Testing the correlations of five spins 1/2

Let Cᵢⱼ = 4⟨Sᵢ·Sⱼ⟩, with ħ = 1. Does any state have these values?
  (a) C₁₂ = −0.6, C₁₃ = −1.1, C₁₄ = −1.1, C₁₅ = −1.2, C₂₃ = −1.3, C₂₄ = −1.3, C₂₅ = −1.1, C₃₄ = −0.4, C₃₅ = −0.6, C₄₅ = −0.5
  (b) C₁₂ = −1.5, C₁₃ = −0.1, C₁₄ = −1.6, C₁₅ = −1, C₂₃ = −1.2, C₂₄ = 0.3, C₂₅ = −0.1, C₃₄ = −1.2, C₃₅ = −1.7, C₄₅ = −0.1
  (c) C₁₂ = −2.2, C₁₃ = 0.1, C₁₄ = 0.1, C₁₅ = −0.1, C₂₃ = −0.1, C₂₄ = −0.1, C₂₅ = −0.5, C₃₄ = −1.2, C₃₅ = 0.6, C₄₅ = −0.8

(a) Each lies in a pair's range, [−3, 1]. The total spin S of a group fixes Σ Sᵢ·Sⱼ over its pairs at [S(S+1) − Σ s(s+1)]/2, and two groups with largest spins a ≥ b have a scalar product of at least −b(a + 1). So sums of C have floors, which the tables test on each group of sites.

For three sites, the sum over all pairs is at least 4·(3/4 − 3·(3/4))/2, at S = 1/2. The sum from each site in turn to the rest, such as C₁₂ + C₁₃, is at least 4·(−1/2)·2.
sites | all pairs ≥ −3 | each site with the rest ≥ −4
1 2 3 | −3 | −1.7, −1.9, −2.4
1 2 4 | −3 | −1.7, −1.9, −2.4
1 2 5 | −2.9 | −1.8, −1.7, −2.3
1 3 4 | −2.6 | −2.2, −1.5, −1.5
1 3 5 | −2.9 | −2.3, −1.7, −1.8
1 4 5 | −2.8 | −2.3, −1.6, −1.7
2 3 4 | −3 | −2.6, −1.7, −1.7
2 3 5 | −3 | −2.4, −1.9, −1.7
2 4 5 | −2.9 | −2.4, −1.8, −1.6
3 4 5 | −1.5 | −1, −0.9, −1.1

For four sites, the sum over all pairs is at least 4·(0 − 4·(3/4))/2, at S = 0. The sum from each site in turn to the rest, such as C₁₂ + C₁₃ + C₁₄, is at least 4·(−1/2)·(5/2). The three ways of splitting them into two pairs give sums such as C₁₃ + C₁₄ + C₂₃ + C₂₄, of at least 4·(−1)·2.
sites | all pairs ≥ −6 | each site with the rest ≥ −5 | two against two ≥ −8
1 2 3 4 | −5.8 | −2.8, −3.2, −2.8, −2.8 | −4.8, −3.4, −3.4
1 2 3 5 | −5.9 | −2.9, −3, −3, −2.9 | −4.7, −3.7, −3.4
1 2 4 5 | −5.8 | −2.9, −3, −2.9, −2.8 | −4.7, −3.6, −3.3
1 3 4 5 | −4.9 | −3.4, −2.1, −2, −2.3 | −3.3, −3.2, −3.3
2 3 4 5 | −5.2 | −3.7, −2.3, −2.2, −2.2 | −3.4, −3.3, −3.7

For five sites, the sum over all pairs is at least 4·(3/4 − 5·(3/4))/2, at S = 1/2. The sum from each site in turn to the rest, such as C₁₂ + C₁₃ + C₁₄ + C₁₅, is at least 4·(−1/2)·3.
sites | all pairs ≥ −6 | each site with the rest ≥ −6
1 2 3 4 5 | −9.2 | −4, −4.3, −3.4, −3.3, −3.4

So no state has them: C₁₂ + C₁₃ + C₁₄ + C₁₅ + C₂₃ + C₂₄ + C₂₅ + C₃₄ + C₃₅ + C₄₅ = −0.6 − 1.1 − 1.1 − 1.2 − 1.3 − 1.3 − 1.1 − 0.4 − 0.6 − 0.5 = −9.2 is 53% beyond its floor.

(b) Each lies in a pair's range, [−3, 1].

sites | all pairs ≥ −3 | each site with the rest ≥ −4
1 2 3 | −2.8 | −1.6, −2.7, −1.3
1 2 4 | −2.8 | −3.1, −1.2, −1.3
1 2 5 | −2.6 | −2.5, −1.6, −1.1
1 3 4 | −2.9 | −1.7, −1.3, −2.8
1 3 5 | −2.8 | −1.1, −1.8, −2.7
1 4 5 | −2.7 | −2.6, −1.7, −1.1
2 3 4 | −2.1 | −0.9, −2.4, −0.9
2 3 5 | −3 | −1.3, −2.9, −1.8
2 4 5 | 0.1 | 0.2, 0.2, −0.2
3 4 5 | −3 | −2.9, −1.3, −1.8

sites | all pairs ≥ −6 | each site with the rest ≥ −5 | two against two ≥ −8
1 2 3 4 | −5.3 | −3.2, −2.4, −2.5, −2.5 | −2.6, −5.5, −2.5
1 2 3 5 | −5.6 | −2.6, −2.8, −3, −2.8 | −2.4, −5.4, −3.4
1 2 4 5 | −4 | −4.1, −1.3, −1.4, −1.2 | −2.4, −2.3, −3.3
1 3 4 5 | −5.7 | −2.7, −3, −2.9, −2.8 | −5.5, −2.4, −3.5
2 3 4 5 | −4 | −1, −4.1, −1, −1.9 | −2.7, −2.6, −2.7

sites | all pairs ≥ −6 | each site with the rest ≥ −6
1 2 3 4 5 | −8.2 | −4.2, −2.5, −4.2, −2.6, −2.9

So no state has them: C₁₂ + C₁₃ + C₁₄ + C₁₅ + C₂₃ + C₂₄ + C₂₅ + C₃₄ + C₃₅ + C₄₅ = −1.5 − 0.1 − 1.6 − 1 − 1.2 + 0.3 − 0.1 − 1.2 − 1.7 − 0.1 = −8.2 is 37% beyond its floor.

(c) Each lies in a pair's range, [−3, 1].

sites | all pairs ≥ −3 | each site with the rest ≥ −4
1 2 3 | −2.2 | −2.1, −2.3, 0
1 2 4 | −2.2 | −2.1, −2.3, 0
1 2 5 | −2.8 | −2.3, −2.7, −0.6
1 3 4 | −1 | 0.2, −1.1, −1.1
1 3 5 | 0.6 | 0, 0.7, 0.5
1 4 5 | −0.8 | 0, −0.7, −0.9
2 3 4 | −1.4 | −0.2, −1.3, −1.3
2 3 5 | 0 | −0.6, 0.5, 0.1
2 4 5 | −1.4 | −0.6, −0.9, −1.3
3 4 5 | −1.4 | −0.6, −2, −0.2

sites | all pairs ≥ −6 | each site with the rest ≥ −5 | two against two ≥ −8
1 2 3 4 | −3.4 | −2, −2.4, −1.2, −1.2 | 0, −3.4, −3.4
1 2 3 5 | −2.2 | −2.2, −2.8, 0.6, 0 | −0.6, −1.8, −2
1 2 4 5 | −3.6 | −2.2, −2.8, −0.8, −1.4 | −0.6, −3.2, −3.4
1 3 4 5 | −1.3 | 0.1, −0.5, −1.9, −0.3 | −0.6, −2, 0
2 3 4 5 | −2.1 | −0.7, −0.7, −2.1, −0.7 | −1.2, −2.6, −0.4

sites | all pairs ≥ −6 | each site with the rest ≥ −6
1 2 3 4 5 | −4.2 | −2.1, −2.9, −0.6, −2, −0.8

All pass, which alone proves nothing. They belong to the mixture of 70% (1,2)↑₃↓₄↑₅, 20% (2,5)(3,4)↑₁ and 10% ↑₁↓₂↑₃↑₄↓₅, where (i,j) is a singlet and an arrow a fully polarized spin.